Rydberg blockade on a king's graph with vacancies (18 atoms), at detuning Δ = 4

18 atoms sit on a square grid of spacing 1 (dots are empty):
  1  2  3  .  4
  5  6  7  8  9
 10 11 12 13  .
 14 15 16 17 18
A radius of 1.6 blockades 45 pairs. No such pair may be doubly excited. In units of half the Rabi frequency, H = −Σ σˣᵢ − Δk on the allowed configurations, where k counts excited atoms and Δ = 4. Bound the lowest energy E₀.

Bounds, including those on Hψ/ψ, ⟨k⟩ and the cliques' levels, are rounded outwards (lower ones down, upper ones up). Widths come from the printed bounds.

Keeping the blockade only inside the cliques {1,2,5,6}, {3,7}, {4,8,9}, {10,11,14,15}, {12,13,16,17}, {18} enlarges the space, which can only lower the energy. Each clique is then a superatom whose drive grows as √size, with lowest level −(4 + √(16 + 4×4))/2 > −4.829, −(4 + √(16 + 4×3))/2 > −4.646, −(4 + √(16 + 4×2))/2 > −4.45 and −(4 + √(16 + 4×1))/2 > −4.237, so E₀ ≥ −3×4.829 − 4.646 − 4.45 − 4.237 = −27.82.

Off-diagonal elements are ≤ 0, so E₀ ≥ min Hψ/ψ for any ψ > 0 (Barta). The N(k) configurations with k excitations leave at most F(k) atoms free to be excited. Take ψ = 1.54ᵏ. Then Hψ/ψ (last column) is lowest for an excited set that leaves the most free:
k | N | such a set | its free atoms | F | −k/1.54 − 4k − 1.54F ≥
0 | 1 | {} | {1…18} | 18 | −27.72
1 | 18 | {4} | {1,2,3,5,6,7,10…18} | 15 | −27.75
2 | 108 | {4,18} | {1,2,3,5,6,7,10,11,12,14,15,16} | 12 | −27.78
3 | 274 | {1,3,4} | {10…18} | 9 | −27.81
4 | 302 | {1,3,4,18} | {10,11,12,14,15,16} | 6 | −27.84
5 | 129 | {1,3,4,10,18} | {12,16} | 2 | −26.33
6 | 18 | {1,3,4,10,12,18} | {} | 0 | −27.9
So this ψ gives E₀ ≥ −27.90. From above, ψ = 4.5ᵏ weights the rows by N×20.25ᵏ, mostly k = 4 (2.9%), k = 5 (25.3%) and k = 6 (71.6%). The unrounded weights give ⟨k⟩ ≥ 5.6839, so E₀ ≤ −(4 + 2/4.5)⟨k⟩ ≤ −25.26.

Now let ψ be any function of k. Barta gives E₀ ≥ −27.24 if every ratio r(k) = ψ(k+1)/ψ(k) has F(k)r(k) ≤ 27.24 − 4k − k/r(k−1). Rounding each down:
  r(0) = 27.24/18 → 1.513
  r(1) = (27.24 − 4 − 1/1.513)/15 → 1.505
  r(2) = (27.24 − 8 − 2/1.505)/12 → 1.492
  r(3) = (27.24 − 12 − 3/1.492)/9 → 1.469
  r(4) = (27.24 − 16 − 4/1.469)/6 → 1.419
  r(5) = (27.24 − 20 − 5/1.419)/2 → 1.858
and finally 27.24 − 24 − 6/1.858 ≈ 0.011 ≥ 0. This is a tridiagonal eigenproblem with squared off-diagonals (k+1)F(k) = 18, 30, 36, 36, 30, 12. Rayleigh's upper bound replaces F(k) by its mean (k+1)N(k+1)/N(k), giving 18, 2²×108/18 ≈ 24.0, 3²×274/108 ≈ 22.8, 4²×302/274 ≈ 17.6, 5²×129/302 ≈ 10.7, 6²×18/129 ≈ 5.02.

Barta's and Rayleigh's bounds, each optimized separately, with parameters counted after symmetry and widths relative to the 2.2509 that driving provably gains below −24:
  ψ(k), from the two tridiagonal eigenvalues (6 parameters): [−27.2345, −25.2834], 87%
  a factor per excited atom (18 parameters): [−26.7104, −26.2089], 22%
  × a function of k (23 parameters): [−26.5649, −26.2092], 16%
  × a factor per free atom (37 parameters, 0.3 s): [−26.2869, −26.2487], 1.7%
  × pair factors at distance 2 in the blockade graph (86 parameters, 1 s): [−26.2756, −26.2489], 1.2%
  eigenvector (all 850 configurations): [−26.2510, −26.2509]

Eigenvectors also give E₀ ≥ −24.8772 at Δ = 3.75 and −27.6369 at 4.25. By concavity in Δ, the ground state's ⟨k⟩ lies between 4(26.2509 − 24.8772) = 5.4948 and 4(27.6369 − 26.2509) = 5.544. So a measurement finds one of the 18 maximum independent sets with probability ≥ ⟨k⟩ − 5 ≥ 0.4948 (numerically 0.61).